Band bottom of a hexagonal array of quantum dots with plane group p6mm

A particle in the infinite continuum has H = −∇²/(4π²) + V. The cell is spanned by two unit vectors 120° apart. With centres in fractional coordinates, V = −12 in discs of radius 0.08 centred at (0, 0.35), (0, 0.65), (0.35, 0), (0.35, 0.35), (0.65, 0) and (0.65, 0.65); and V = 0 elsewhere. Bound its least energy E₀.

Bounds are rounded outwards (lower ones down, upper ones up), and each term in a sum's upper bound is rounded up. Percentage widths come from the printed numbers.

The discs fill f = 6×π×0.08²/(√3/2) ≈ 0.1393 of the cell. So ⟨V⟩ ≈ −1.6716, its variance is σ² ≈ 17.26, and −12 ≤ E₀ ≤ −1.67. Wave vectors are listed in the reciprocal basis, so exp(2πi G·r) is periodic for integers G = (h, j), and |G|² = (4/3)[h² + hj + j²]. The ground state is periodic, and every wave but the constant has kinetic energy t = |G|² ≥ 4/3. Temple's bound fails, since 4/3 − 12 doesn't exceed ⟨V⟩. Capping all those t at 4/3 lowers H to 4/3 + V minus 4/3 times the projector on the constant. So E is a lower bound if 4/3 + V − E is positive, with harmonic mean at least 4/3. At E = −10.88 that mean is 1/(0.1393/(4/3 − 1.12) + 0.8607/(4/3 + 10.88)) ≈ 1.382.

The Fourier coefficients are V(G) = V f F S, where F = 2J₁(x)/x at x = 2π|G| × radius, and S is the mean of exp(−2πi G·r) over the centres. Let w sum |V(G)|² over a set of equivalent G, so that by Parseval the w total σ². Off the constant, H ≥ t − 12, so by the Schur complement any E below −32/3 with Σ w/(t − 12 − E) ≤ ⟨V⟩ − E is a lower bound. Try E = −10.68, with F and w calculated from unrounded values:

G | count | t | x | F | S | w | w/(t − 1.32) ≤
(1, 0) | 6 | 4/3 | 0.58 | 0.958 | −0.059 | 0.05275 | 3.957
(1, 1) | 6 | 4 | 1.01 | 0.879 | −0.495 | 3.171 | 1.184
(2, 0) | 6 | 16/3 | 1.16 | 0.841 | 0.127 | 0.192 | 0.048
(2, 1) | 12 | 28/3 | 1.54 | 0.733 | 0.018 | 0.00589 | 0.001
(3, 0) | 6 | 12 | 1.74 | 0.666 | 0.967 | 6.958 | 0.652
(2, 2) | 6 | 16 | 2.01 | 0.573 | −0.476 | 1.245 | 0.085
(3, 1) | 12 | 52/3 | 2.09 | 0.544 | −0.149 | 0.219 | 0.014
(4, 0) | 6 | 64/3 | 2.32 | 0.462 | −0.206 | 0.152 | 0.008

The remaining 5.26, or 30% of σ², has t ≥ 76/3 and adds at most 0.220. The total, 6.169, is under ⟨V⟩ − E ≥ 9.008, so E₀ ≥ −10.68, which beats −10.88.

In real space, cut out a disc of radius 0.15 around each dot, with a free (Neumann) wall, which can only lower the energy. These don't overlap, and H ≥ 0 between them. At E = −5.12 the radial solution J₀(qr) has q ≈ 16.48, no node, and u′/u ≈ −14.20 at r = 0.08. The outer solution, with decay rate 14.22 and no slope at the wall, has the lower value −14.25 there. Joined, they make a positive u with Hu ≥ Eu, so E₀ ≥ −5.12, which is better than −10.68.

Now keep all waves below t = Λ, and write [g] for a function's matrix in them. Schur's bound subtracts ([V²] − [V]²)/(Λ − 12 − E) from [V]. Capping the kinetic energy at Λ replaces [V] by [1/(Λ + V − E)]⁻¹ − Λ + E, since a positive g is at least [1/g]⁻¹. Either way, E is a lower bound if t plus that matrix has no eigenvalue below E.

waves | Λ | Ritz (upper) | Schur | capped | width/(⟨V⟩ − E₀) | time
1 | 4/3 | −1.67 | −12.30 | −10.88 | 350% | 3 ms
7 | 4 | −1.69 | −10.68 | −8.78 | 269% | 3 ms
19 | 28/3 | −2.45 | −8.22 | −6.24 | 144% | 5 ms
73 | 28 | −3.99 | −4.86 | −4.60 | 23% | 10 ms
199 | 76 | −4.278 | −4.381 | −4.374 | 3.6% | 40 ms
595 | 676/3 | −4.304 | −4.323 | −4.323 | 0.72% | 0.5 s

So −4.323 ≤ E₀ ≤ −4.304. The table's percentages take ⟨V⟩ − E₀ as 2.6324. From 73 waves on, the width falls about as Λ^−1.7. The Ritz state has kinetic energy 2.9, and 60% of its weight in the discs, which fill 14%.

Second-order perturbation theory has Σw/t ≈ 0.040 + 0.793 + 0.036 + 0.001 + 0.580 + 0.078 + 0.013 + 0.007, plus at most 0.208. Its energy, in [−3.43, −3.21], is provably too high.

At other strengths:

V scaled by | ⟨V⟩ | capped, one wave | E₀ from 199 waves
−1 | 1.67 | 0.16 | [0.783, 0.798]
0.25 | −0.42 | −1.96 | [−0.542, −0.537]
1 | −1.67 | −10.88 | [−4.374, −4.278]
4 | −6.69 | −46.86 | [−35.10, −34.28]